Proving the ground-state spin of an eight-site piece of the square lattice as the repulsion varies

The sites, with one orbital each, lie on a square grid:

     1   2
 3   4   5   6
     7   8

The nine nearest-neighbour bonds are 1–2, 3–4–5–6, 7–8, 1–4, 2–5, 4–7 and 5–8. The Hamiltonian is H = −t Σ hᵢⱼ + U Σ nᵢ↑nᵢ↓ + V Σ (nᵢ − 1)(nⱼ − 1), where hᵢⱼ = Σσ (c†ᵢσ cⱼσ + h.c.) hops along a bond. Here t = 1 and V = 3 on the bonds, so energies are in units of t.

E(S) is the finite model's lowest energy with six electrons and total spin S. Which spin is lowest at each point of 2 ≤ U ≤ 12?

Lower bounds are rounded down, intervals where the spin is proved are rounded inwards, and those that contain a crossing outwards. Percentages come from the printed intervals.

The one-electron levels are ±2.618, ±1 (twice) and ±0.382, so six free electrons close a shell below a gap of 0.618. Values on a grid prove nothing in between, but each E is a minimum of functions linear in U, and so is concave. It therefore lies above the chord through any two lower bounds, between their points, and below the straight line ⟨H(U)⟩ of any one trial state, whose slope is that state's number of doubly occupied sites. The lower bounds below come from verified Cholesky factorizations (the numbers of multiplets are 1176 for S = 0 and 1512 for S = 1; 8.7 s in all), and the lines from the lowest state at each point, rounded upwards.

U | E(0) ≥ | line above E(0) | E(1) ≥ | line above E(1) | other spins ≥
2 | −16.8238 | −22.296 + 2.7362U | −15.8281 | −19.5241 + 1.8481U | −9.4065
3.5 | −13.0924 | −20.3546 + 2.075U | −13.1020 | −19.3332 + 1.7804U | −8.1787
4 | −12.1785 | −19.2259 + 1.7619U | −12.2199 | −19.2078 + 1.7471U | −7.7956
5 | −10.4567 | −18.8299 + 1.6747U | −10.5168 | −18.773 + 1.6513U | −7.0809
6 | −8.8493 | −18.0038 + 1.5258U | −8.9400 | −17.8589 + 1.4866U | −6.4494
7 | −7.5488 | −14.9994 + 1.0644U | −7.5859 | −15.9664 + 1.1973U | −5.9144
8 | −6.6594 | −12.5078 + 0.7311U | −6.5795 | −13.1074 + 0.8161U | −5.4796
9 | −6.0478 | −10.6338 + 0.5096U | −5.9185 | −10.6954 + 0.5308U | −5.1373
10 | −5.6130 | −9.3168 + 0.3704U | −5.4766 | −9.1567 + 0.3681U | −4.8721
12 | −5.0459 | −7.6357 + 0.2159U | −4.9248 | −7.4031 + 0.2066U | −4.5068

The lines above E(0) from U = 10 and 12 meet at U ≈ 10.8809, at a height of −5.2865. The nearest rival chord, under E(1), is at −5.2336 there and clears both ends too, so S = 0 on that whole interval. Between U = 8 and 7, the chord under E(1) minus the line −12.5078 + 0.7311U above E(0) goes from 0.0795 to −0.1958, which gives S = 0 from 8 down to 7.72. Between U = 6 and 7, the chord under E(0) minus the line −17.8589 + 1.4866U above E(1) goes from 0.0900 to −0.0961, which gives S = 1 from 6 up to 6.48. The points were chosen one at a time, each near the middle of a long stretch that was still open. Using every interval's chords and the lines from its two ends, they decide this much:

point added | proved | share of the range left open
2 and 12 | S = 0 on (2, 2.6) and (11.87, 12) | 93%
8 | S = 0 on (2, 2.83), (7.91, 8.25) and (11.4, 12) | 82%
6 | S = 0 on (2, 2.98), (7.83, 8.25) and (11.4, 12); S = 1 on (5.83, 6.22) | 76%
10 | S = 0 on (2, 2.98), (7.83, 8.44) and (9.25, 12); S = 1 on (5.83, 6.22) | 53%
4 | S = 0 on (2, 3.06), (7.83, 8.44) and (9.25, 12); S = 1 on (3.93, 4.49) and (5.5, 6.22) | 43%
7 | S = 0 on (2, 3.06), (7.72, 8.44) and (9.25, 12); S = 1 on (3.93, 4.49), (5.5, 6.48) and (6.65, 7.11) | 35%
5 | S = 0 on (2, 3.06), (7.72, 8.44) and (9.25, 12); S = 1 on (3.93, 6.48) and (6.65, 7.11) | 25%
3.5 | S = 0 on (2, 3.46), (7.72, 8.44) and (9.25, 12); S = 1 on (3.49, 6.48) and (6.65, 7.11) | 16%
9 | S = 0 on (2, 3.46) and (7.72, 12); S = 1 on (3.49, 6.48) and (6.65, 7.11) | 8.1%

The singlet and the triplet cross somewhere in 3.46 ≤ U ≤ 3.49. At U = 3.5 their lines' slopes are 2.075 and 1.7804, so raising U favours the triplet. The triplet and the singlet cross somewhere in 7.11 ≤ U ≤ 7.72. At U = 7 their lines' slopes are 1.1973 and 1.0644, so raising U favours the singlet.